Moment hierarchy for a compass–Heisenberg-type model on a 1/8-depleted square lattice, K = (1, 1), J = −0.2

Spins 1/2 with Pauli matrices σ = (X, Y, Z) sit on an infinite square lattice with 1/8 of its sites removed. Its 2D cell has seven sites (A1, A2, B, C1 to C4), and C3(−1,0) is C3 shifted by (−1,0) cells. Each cell's twelve bonds form two symmetry classes:
class 1, K₁ = 1: x-bonds A1–C2, A1–C3(−1,0), A2–C2(0,−1), A2–C3; y-bonds A1–C1, A1–C4, A2–C1, A2–C4(1,−1) (making a connected net)
class 2, K₂ = 1: x-bonds B–C1, B–C4(1,0); y-bonds B–C2, B–C3 (making four-arm stars)
H = Σ K σᵞᵢσᵞⱼ + J Σ σᵢ·σⱼ counts each bond once, with J = −0.2. Here γ is the bond's own axis. Bound the ground-state energy per site, e.

Bounds and proved ranges are rounded outwards (lower ends down, upper ends up). Gaps and percentages come from the printed numbers.

Let k₁, k₂ be the means of ⟨σᵞσᵞ⟩ over each class and c₁, c₂ those of ⟨σ·σ⟩ over each class. Then e = (8/7)k₁ + (4/7)k₂ − (8/35)c₁ − (4/35)c₂. A symmetry that permutes the bonds' axes permutes X, Y and Z with them, by a rotation that includes time reversal if the permutation is odd. One bond is diagonal in Bell states, with levels −0.4, −1.2, 0.8, 0.8. Term by term, e ≥ −(12/7) × 1.2 > −2.0572.

Any state bounds e from above. These repeat a unit along the given cell vectors, perhaps with commuting or disjoint gates on top, so that interval arithmetic can evaluate them on the infinite lattice.
optimized unit | repeated by | e ≤
seven unentangled spins | (1,0) (0,1) | −0.8741
seven spins with 12 commuting gates exp(−iθSᶻSᶻ), one a bond, in local axes | (1,0) (0,1) | −1.0194
two 14-site clusters | (2,−2) (1,1) | −1.0029
two 14-site clusters joined by five 4-site gates | (2,−2) (1,1) | −1.0379

The matrix ⟨P†Q⟩ over any list of operators is positive semidefinite in every state. A ground state averaged over symmetries keeps its energy, so entries can be equated under translations and 8 point operations, and many vanish or coincide by spin symmetries and time reversal. Optimizing over the remaining entries, or moments, is a semidefinite program, whose dual certificate is verified in interval arithmetic. Lists are centred on A1, B and C1, with 1 included, and reach is the sum of an operator's sites' distances from the centre, in bonds. For example, with A1, C2, C1, C3(−1,0) as sites 0 to 3, the matrix's real part includes
P \ Q | X₀ | X₁ | X₂ | iZ₀Y₂ | iZ₀Y₃
X₀ | 1 | k₁ | ⟨X₀X₂⟩ | k₁ | ⟨X₀X₂⟩
X₁ | k₁ | 1 | ⟨X₁X₂⟩ | 0 | 0
X₂ | ⟨X₀X₂⟩ | ⟨X₁X₂⟩ | 1 | −⟨Z₀Z₂⟩ | 0
iZ₀Y₂ | k₁ | 0 | −⟨Z₀Z₂⟩ | 1 | ⟨Y₂Y₃⟩
iZ₀Y₃ | ⟨X₀X₂⟩ | 0 | 0 | ⟨Y₂Y₃⟩ | 1

rung | operators added (how many at each centre) | moments | e ≥ | relative gap to −1.0379 | uncertified k₁, k₂, c₁, c₂ | seconds
1 | X, Y, Z to reach 1 (15+15+12); H's own bond strings to reach 1 (12+12+9) | 21 | −1.1731 | 13% | −0.64, −0.64, 0.20, 0.20 | <0.1
2 | X, Y, Z to reach 2 (33+27+33); H's own bond strings to reach 3 (36+36+36) | 248 | −1.1731 | 13% | −0.64, −0.64, 0.20, 0.20 | 0.1
3 | other Pauli strings on bonds to reach 3 (72+72+72) | 494 | −1.1159 | 7.5% | −0.61, −0.59, 0.19, 0.28 | 0.3
4 | products of spins two steps apart to reach 2 (108+90+90) | 1392 | −1.1029 | 6.3% | −0.61, −0.58, 0.16, 0.26 | 1
5 | three-spin products to reach 3 (378+378+324) | 1392 | −1.0858 | 4.6% | −0.60, −0.57, 0.17, 0.27 | 2
6 | X, Y, Z to reach 3 (69+51+57); H's own bond strings to reach 5 (84+60+72); other Pauli strings on bonds to reach 5 (168+120+144) | 4425 | −1.0737 | 3.4% | −0.60, −0.57, 0.17, 0.27 | 26
Three-spin products live on connected triples.

Starting from rung 5's −1.0858, each group of operators is either dropped or extended by one shell, and the extensions' gains were used to choose rung 6:
operators | e ≥ if dropped | next reach (how many) | moments | e ≥ if extended
X, Y, Z | −1.0858 | 3 (69+51+57) | 2451 | −1.0807
H's own bond strings | −1.0858 | 5 (84+60+72) | 2235 | −1.0829
other Pauli strings on bonds | −1.0858 | 5 (168+120+144) | 2523 | −1.0761
products of spins two steps apart | −1.0869 | not run | – | –
three-spin products | −1.1029 | 4 (432+486+378) | 2799 | −1.0847
Dropping three-spin products costs most, 0.0171 or 36% of that rung's gap. Of the extensions that were run, that of other Pauli strings on bonds gains most, 0.0097 or 20% of that rung's gap. Adding other Pauli strings on bonds gained 0.0572 at first, but none of that is lost by dropping them now.

Rung 6 raises the −2.0572 found by hand to −1.0737, with a separate certificate that isn't printed. So −1.0737 ≤ e ≤ −1.0379, which is 0.1638 to 0.1996 below the unentangled state's −0.8741. Diagonalizing 14 sites with periods (1,0) (0,2) gives an uncertified −1.0765, which the lower bound rules out for the infinite lattice. Minimizing and maximizing a mean under rung 5 and e ≤ −1.0379 bounds it too.
symmetry-averaged mean | rung 6, uncertified | best trial state | proved range
k₁ | −0.596 | −0.574 | −0.661 to −0.507
k₂ | −0.566 | −0.548 | −0.641 to −0.427
c₁ | 0.168 | 0.168 | not run
c₂ | 0.266 | 0.272 | −0.114 to 0.516

At other values of J, rung 5 and a state with commuting gates, its repeating unit and angles chosen afresh for each row, give these bounds, beside the rung's uncertified means:
J | e ≥ | e ≤ | relative gap | k₁ | k₂ | c₁ | c₂
−0.8 | −1.6064 | −1.5659 | 2.6% | −0.27 | −0.28 | 0.84 | 0.82
−0.6 | −1.3392 | −1.2724 | 5.2% | −0.35 | −0.37 | 0.71 | 0.70
−0.4 | −1.1718 | −1.0910 | 7.4% | −0.57 | −0.56 | 0.29 | 0.32
0 | −1.0690 | −0.9824 | 8.8% | −0.64 | −0.60 | −0.64 | −0.60
0.2 | −1.4948 | −1.4060 | 6.3% | −0.61 | −0.57 | −1.35 | −1.39
0.6 | −2.4495 | −2.2938 | 6.8% | −0.59 | −0.57 | −1.40 | −1.42